O(4) quantum rotors on the Laves graph

Each site of the infinite Laves graph (the cubic (10,3)-a net) has a unit vector n with 4 components, whose squared angular momentum L² has levels l(l + 2). A site has 3 neighbours.
H = ½ Σ L_i² − 2 Σ_⟨ij⟩ n_i·n_j.
Bound the ground-state energy per site, e.

Bounds are rounded outwards (lower ones down, upper ones up). Gaps come from the printed bounds.

Write the coupling as −3n·γn, where the matrix γ has 1/3 on bonds. Then −1 ≤ γ ≤ 1, and dropping L² gives e ≥ −3. Next give each bond the share |γ_ij| of its ends' kinetic energy. Its ground state is rotation invariant, and there it is |γ_ij| times the pendulum L² − 6 cos θ, with cos θ = n_i·n_j, which is tridiagonal on the zonal harmonics C_l, since cos θ C_l = ((l + 2)C_(l+1) + l C_(l−1))/(2l + 2). Its off-diagonal entries are negative, so putting any positive numbers in place of the C_l bounds it by the least ratio of a row's value to its C_l. Successive ratios C_l/C_(l−1) = 0.357, 0.209, 0.135, 0.107, 1, 1, … give at least −2.143. The shares add up to ½ per site, so e ≥ −1.072.

Completing a square gives L_i² ≥ div F_i − F_i² for any tangent field F_i. For a matrix B = b(γ), let F_i be the part of (Bn)_i tangent to the sphere, and s = n_i·(Bn)_i. Then L_i² ≥ 3(B_ii − s) + s² − (Bn)_i², and s² − 3s ≥ −9/4. What is left of H is a quadratic form in unit vectors, which its extreme eigenvalue bounds, so
e ≥ (3/2) tr b − 9/8 − ½ max(b² + 6γ),
with the trace taken per site and the maximum over −1 ≤ γ ≤ 1. Closed walks give tr γ² = 3/3² = 1/3, tr γ⁴ = 15/3⁴ and tr γ⁶ = 87/3⁶, while tr γ = tr γ³ = tr γ⁵ = 0.
b = 2.27 − 1.32γ has tr b = 2.27 and b² + 6γ = 5.1529 + 0.0072γ + 1.7424γ² ≤ 6.903, so e ≥ −1.172.
b = 2.5 − 1.36γ − 0.52γ² has tr b ≈ 2.32667 and b² + 6γ = 6.25 − 0.8γ − 0.7504γ² + 1.4144γ³ + 0.2704γ⁴ ≤ 6.387, so e ≥ −0.829.
b = 2.5 − 1.2γ − 0.5γ² − 0.3γ³ has tr b ≈ 2.33333 and b² + 6γ = 6.25 − 1.06γ² − 0.3γ³ + 0.97γ⁴ + 0.3γ⁵ + 0.09γ⁶ ≤ 6.251, so e ≥ −0.751.
The spherical model's b = √(6 − 6γ) has tr b ≥ 2.3167 by Gauss quadrature, so e ≥ −0.650, which is the spin-wave energy less 9/8.

From above, independent rotors with |ψ|² = exp(κ cos θ) have ⟨cos θ⟩ = m(κ) = I₂(κ)/I₁(κ) and energy (3/8)κm − 3m². At κ = 3.3, m = 0.5989 and e ≤ −0.334. Let h = 6γn. The Jastrow state |ψ|² = exp(½β Σ n·h) has, by parts, the energy ((3/8)β − ½)⟨n·h⟩. Take β = 0.49. Given the neighbours, n·h has the mean |h|m(β|h|). As m(x)/x falls, |h| ≤ 6, and ⟨h²⟩ ≥ 12 by Griffiths' inequality, ⟨n·h⟩ ≥ 2m(2.94) ≥ 1.12254, and e ≤ −0.355. Let |ψ|² be the distribution of the directions of Gaussian vectors, each component with covariance R = (6 + 0.18 − 6γ)^(−1/2), plus 0.045 in every entry. Their correlation ρ ≥ 0.2966 across bonds gives ⟨n_i·n_j⟩ = (9π/32)ρ ₂F₁(½, ½; 3; ρ²) ≥ 0.2640. The kinetic energy is ⅛ of the Fisher information under rotations, which forgetting the lengths can't raise. So it is at most (3/2)(R_ii (R⁻¹)_ii − 1) ≤ 0.4098, and e ≤ 0.4098 − 3 × 0.2640 ≤ −0.382.

The table collects the lower bounds, by the degree of b. Gaps to −0.382 are relative to the best trial state's |e|, 0.382.
method | e ≥ | gap | seconds
single bonds | −1.072 | 181% | –
degree 1 | −1.172 | 207% | 0.005
degree 2 | −0.829 | 117% | 0.009
degree 3 | −0.751 | 97% | 0.01
degree 5 | −0.685 | 79% | 0.02
degree 8 | −0.659 | 73% | 0.06
square root | −0.650 | 70% | 0.08
So −0.650 ≤ e ≤ −0.382. Second-order perturbation theory gives −(3/2 × 4)/12 ≈ −0.500, which isn't excluded. Spin waves give −3 + 3/2 × 2.317 ≈ 0.48, above a trial state.

With the coupling scaled, and the better lower bound's gap relative to the size of the upper bound:
factor | e ≥ (bonds) | e ≥ (square root) | e ≤ | state | gap
1/8 | −0.02325 | −0.01041 | −0.00773 | Jastrow | 35%
1/4 | −0.0909 | −0.0415 | −0.0300 | Jastrow | 38%
1/2 | −0.332 | −0.163 | −0.109 | Jastrow | 50%
2 | −3.00 | −2.22 | −1.77 | product | 25%
4 | −7.48 | −6.18 | −5.61 | product | 10%
16 | −38.30 | −35.23 | −34.24 | product | 2.9%